Moment hierarchy for the spin-1/2 Heisenberg model on a four-coordinated hexagonal net, J = (1, 1)

Spins 1/2 sit on an infinite four-coordinated hexagonal net. Its 3D cell has six sites (A1 to A6), and A4(0,0,1) is A4 shifted by (0,0,1) cells. Each cell's twelve bonds form two symmetry classes:
class 1, J₁ = 1: A1–A4, A1–A4(0,0,1), A2–A6, A2–A6(0,0,1), A3–A5, A3–A5(0,0,1) (making chains)
class 2, J₂ = 1: A1–A2, A1–A3, A2–A3, A4–A5(1,1,0), A4–A6(1,0,0), A5–A6(0,−1,0) (making triangles)
H = Σ J Sᵢ·Sⱼ counts each bond once, with ħ = 1. Bound the ground-state energy per site, e.

Bounds and proved ranges are rounded outwards (lower ends down, upper ends up), and a tiny safety margin can shift even round values. Gaps and percentages come from the printed numbers.

Let c₁, c₂ be the means of ⟨S·S⟩ over each class. Then e = c₁ + c₂. Squares give a first bound. Their four-spin terms cancel by S×S = iS, and an unbonded pair is given its extreme S·S.
Let S be A1's spin, and L₁ the sum over A4, A4(0,0,1) and L₂ the sum over A2, A3. For U = −2.5 S − 0.5 L₁ − 0.4 L₂ + iS×(L₁ + 0.8 L₂) and V = 1.3 + S·(L₁ + 0.8 L₂),
  0 ≤ U†·U + V² = 6.3775 + 8.1 S·L₁ + 6.8 S·L₂ + L₁² + 1.6 L₁·L₂ + 0.64 L₂².
On average S·L₁ = 2c₁, S·L₂ = 2c₂, L₁² ≤ 2, L₁·L₂ ≤ 1 and L₂² = 1.5 + 2c₂, so 16.2 c₁ + 14.88 c₂ ≥ −10.9375.
Multiplying by 5/81 gives e ≥ −0.67516 + R, with the remainder R = 0.08149 c₂ (rounded away from zero). Since c₂ ≥ −3/4, R ≥ −0.06112. So e ≥ −0.7363.

Any state bounds e from above. These repeat a unit along the given cell vectors, perhaps with commuting or disjoint gates on top, so that interval arithmetic can evaluate them on the infinite lattice.
optimized unit | repeated by | e ≤
six unentangled spins | (1,0,0) (0,1,0) (0,0,1) | −0.375 + 10⁻⁶
six spins with 12 commuting gates exp(−iθSᶻSᶻ), one a bond, in local axes | (1,0,0) (0,1,0) (0,0,1) | −0.5149
one 15-site and one 9-site cluster | (1,0,0) (0,1,0) (0,0,4) | −0.4964
one 12-site cluster joined by three 4-site gates | (1,0,0) (0,1,1) (0,0,2) | −0.5352

The matrix ⟨P†Q⟩ over any list of operators is positive semidefinite in every state. A ground state averaged over symmetries keeps its energy, so entries can be equated under translations and 24 point operations, and many vanish or coincide by spin symmetries and time reversal. Optimizing over the remaining entries, or moments, is a semidefinite program, whose dual certificate is verified in interval arithmetic. The list is centred on A1, with 1 included, and reach is the sum of an operator's sites' distances from the centre, in bonds. For example, with A1, A4, A2 as sites 0 to 2, the matrix's real part, summed over components, includes
P \ Q | S₀ | S₁ | S₂ | iS₀×S₁ | iS₀×S₂
S₀ | 3/4 | c₁ | c₂ | −c₁ | −c₂
S₁ | c₁ | 3/4 | ⟨S₁·S₂⟩ | c₁ | 0
S₂ | c₂ | ⟨S₁·S₂⟩ | 3/4 | 0 | c₂
iS₀×S₁ | −c₁ | c₁ | 0 | 3/8 − (1/2)c₁ | (1/2)⟨S₁·S₂⟩
iS₀×S₂ | −c₂ | 0 | c₂ | (1/2)⟨S₁·S₂⟩ | 3/8 − (1/2)c₂

rung | operators added (how many) | moments | e ≥ | relative gap to −0.5352 | uncertified c₁, c₂ | seconds
1 | Sᵢ to reach 1 (5) | 4 | −1.1251 | 110% | −0.75, −0.38 | <0.1
2 | Sᵢ to reach 5 (127) | 161 | −1.1251 | 110% | −0.75, −0.38 | 0.2
3 | Sᵢ·Sⱼ on bonds to reach 6 (49) | 245 | −0.8057 | 51% | −0.56, −0.25 | 0.3
4 | Sᵢ×Sⱼ on bonds to reach 6 (49) | 408 | −0.6120 | 14% | −0.39, −0.22 | 0.5
5 | rank-2 SᵢSⱼ on bonds to reach 6 (49) | 408 | −0.6120 | 14% | −0.39, −0.22 | 0.5
6 | products of spins two steps apart to reach 3 (57) | 729 | −0.6043 | 13% | −0.39, −0.22 | 1
7 | three-spin products to reach 3 (64) | 1357 | −0.5888 | 10% | −0.40, −0.19 | 3
8 | Sᵢ·Sⱼ on bonds to reach 8 (99); Sᵢ×Sⱼ on bonds to reach 10 (195); rank-2 SᵢSⱼ on bonds to reach 8 (99); products of spins two steps apart to reach 5 (207); three-spin products to reach 4 (80) | 4182 | −0.5820 | 8.7% | −0.40, −0.18 | 39
Rank 2 is the symmetric traceless part of the tensor product, and pairs two steps apart get all three products. Three-spin products live on connected triples, as Sᵢ(Sⱼ·Sₖ) and Sᵢ·(Sⱼ×Sₖ). The levels of a two-arm star require 2c₁ ≥ −1, but rungs 1, 2 and 3 have −1.50, −1.50 and −1.12. Rung 4 has −0.78.

Starting from rung 7's −0.5888, each group of operators is either dropped or extended by one shell, and the extensions' gains were used to choose rung 8:
operators | e ≥ if dropped | next reach (how many) | moments | e ≥ if extended
Sᵢ | −0.5944 | 6 (209) | 1863 | −0.5887
Sᵢ·Sⱼ on bonds | −0.5891 | 7 (91) | 1549 | −0.5885
Sᵢ×Sⱼ on bonds | −0.5962 | 7 (91) | 1736 | −0.5849
rank-2 SᵢSⱼ on bonds | −0.5888 | 7 (91) | 1928 | −0.5888
products of spins two steps apart | −0.5902 | 4 (171) | 2046 | −0.5870
three-spin products | −0.6043 | 4 (80) | 1510 | −0.5886
Dropping three-spin products costs most, 0.0155 or 29% of that rung's gap. Of the extensions that were run, that of Sᵢ×Sⱼ on bonds gains most, 0.0039 or 7.3% of that rung's gap. Adding Sᵢ·Sⱼ on bonds gained 0.3194 at first, but only 0.0003 of that is lost by dropping them now.

Rung 8 raises the −0.7363 worked out above to −0.5820, with a separate certificate that isn't printed. So −0.5820 ≤ e ≤ −0.5352, which is 0.1602 to 0.2070 below the unentangled state's −0.375. Diagonalizing 18 sites with periods (1,1,−1) (1,0,1) (0,1,1) gives an uncertified −0.5834, which the lower bound rules out for the infinite lattice. Minimizing and maximizing a mean under rung 7 and e ≤ −0.5352 bounds it too.
symmetry-averaged mean | rung 8, uncertified | best trial state | proved range
c₁ | −0.399 | −0.374 | −0.454 to −0.289
c₂ | −0.183 | −0.161 | −0.246 to −0.081
S·S on A1–A1(0,0,1) (2 steps) | 0.188 | not run | −0.004 to 0.247
S·S on A1–A5 (2 steps) | 0.100 | not run | 0.008 to 0.136
S·S on A1–A2(0,0,1) (3 steps) | −0.087 | not run | −0.183 to 0.039
S·S on A1–A2(1,0,0) (3 steps) | −0.101 | not run | −0.227 to 0.163
S·S on A1–A2(0,−1,0) (4 steps) | 0.048 | not run | not run

At other values of J₂, rung 7 and a state with commuting gates, its repeating unit and angles chosen afresh for each row, give these bounds, beside the rung's uncertified means:
J₂ | e ≥ | e ≤ | relative gap | c₁ | c₂ | S·S on A1–A1(0,0,1)
0.25 | −0.4761 | −0.4236 | 12% | −0.45 | −0.11 | 0.20
0.5 | −0.5070 | −0.4484 | 13% | −0.44 | −0.14 | 0.20
0.75 | −0.5449 | −0.4790 | 14% | −0.42 | −0.16 | 0.20
1.25 | −0.6371 | −0.5556 | 15% | −0.39 | −0.20 | 0.19
1.5 | −0.6886 | −0.6003 | 15% | −0.37 | −0.21 | 0.19
2 | −0.7981 | −0.6991 | 14% | −0.35 | −0.23 | 0.18